A particle in a convex pentagon

The vertices are A(0, 0), B(4, 0), C(4, 2), D(2, 2) and E(0, 1). Bound the lowest eigenvalue λ of the continuum −∇² with hard walls.

Bounds are rounded outwards (lower ones down, upper ones up), and mean energies are rounded up. Gaps and errors come from the printed bounds.

Each side has a linear function d that vanishes on it, and a point's distance from it is d/|∇d|.

side | function | length | value at (5/2, 1) | length/distance
AB | d₁ = y | 4 | 1 | 4
BC | d₂ = 4 − x | 2 | 3/2 | 4/3
CD | d₃ = 2 − y | 2 | 1 | 2
DE | d₄ = x + 2 − 2y | √5 | 5/2 | 2
EA | d₅ = x | 1 | 5/2 | 2/5

The area is S = 7, the perimeter P = 11.236, and the last column adds up to Q = 9.7333. As d₁ + d₃ = 2, the inradius is R ≤ 2/(1 + 1) ≤ 1.000. With j = 2.4048255… the first zero of J₀, the classical inequalities for convex regions give:

name | inequality | bound
Hersch | λ ≥ (π/2R)² | 2.467
Makai | λ ≥ (πP/4S)² | 1.589
Faber–Krahn | λ ≥ πj²/S | 2.595
Pólya–Szegő | λ ≤ j²Q/2S | 4.021
Pólya | λ ≤ (πP/2S)² | 6.358

Next, |∇ψ|² = (∂yψ)² + (∂xψ)². The longest chords in these directions are 2×(0, 1) (between D and (2, 0)) and 4×(1, 0) (between E and (4, 1)). On a chord t×v, the squared derivative along v costs at least π²/t², so λ ≥ π²(1/4 + 1/16) ≥ 3.084.

Barta's bound is the infimum of −∇²φ/φ for a positive φ. With φ = d₁ d₂ d₃^0.8 d₄^0.2 d₅^0.9 that ratio is

0.16/d₃² + 0.8/d₄² + 0.09/d₅² + 1.6/(d₁d₃) + 0.8/(d₁d₄) + 0.4/(d₂d₄) + 1.8/(d₂d₅) − 0.64/(d₃d₄) − 0.36/(d₄d₅).

Exact Bernstein coefficients on 12 triangles show it to be at least 2.48. At (2.4, 1), where d = (1, 1.6, 1, 2.4, 2.4), it is 2.492. This bound is below Faber–Krahn's.

Crouzeix–Raviart elements prove λ₂ ≥ 5.97, so Temple's bound is mean − variance/(5.97 − mean). The trial states are d₁d₂d₃d₄d₅ times a polynomial. The mean energy and variance below belong to the polynomial that is best for Temple, and Rayleigh's upper bound has its own.

degree | terms | mean | variance | Temple | Rayleigh | gap/Rayleigh | time
0 | 1 | 4.206 | 11.5 | no bound | 4.206 | – | 5 ms
1 | 3 | 3.666 | 3.312 | 2.228 | 3.629 | 39% | 5 ms
2 | 6 | 3.624 | 2.953 | 2.365 | 3.550 | 33% | 7 ms
4 | 15 | 4.052 | 2.48 | 2.758 | 3.508 | 21% | 10 ms
6 | 28 | 4.444 | 2.252 | 2.968 | 3.496 | 15% | 20 ms
8 | 45 | 4.700 | 2.053 | 3.083 | 3.4922 | 12% | 30 ms

Lehmann–Goerisch with 446 quintic finite-element functions gives 3.489013 ≤ λ ≤ 3.489016. Measured from the latter, Temple's error at degree 8 is about 130 times Rayleigh's. At D, with 153.4°, ψ grows as r^1.17, but these polynomials as r².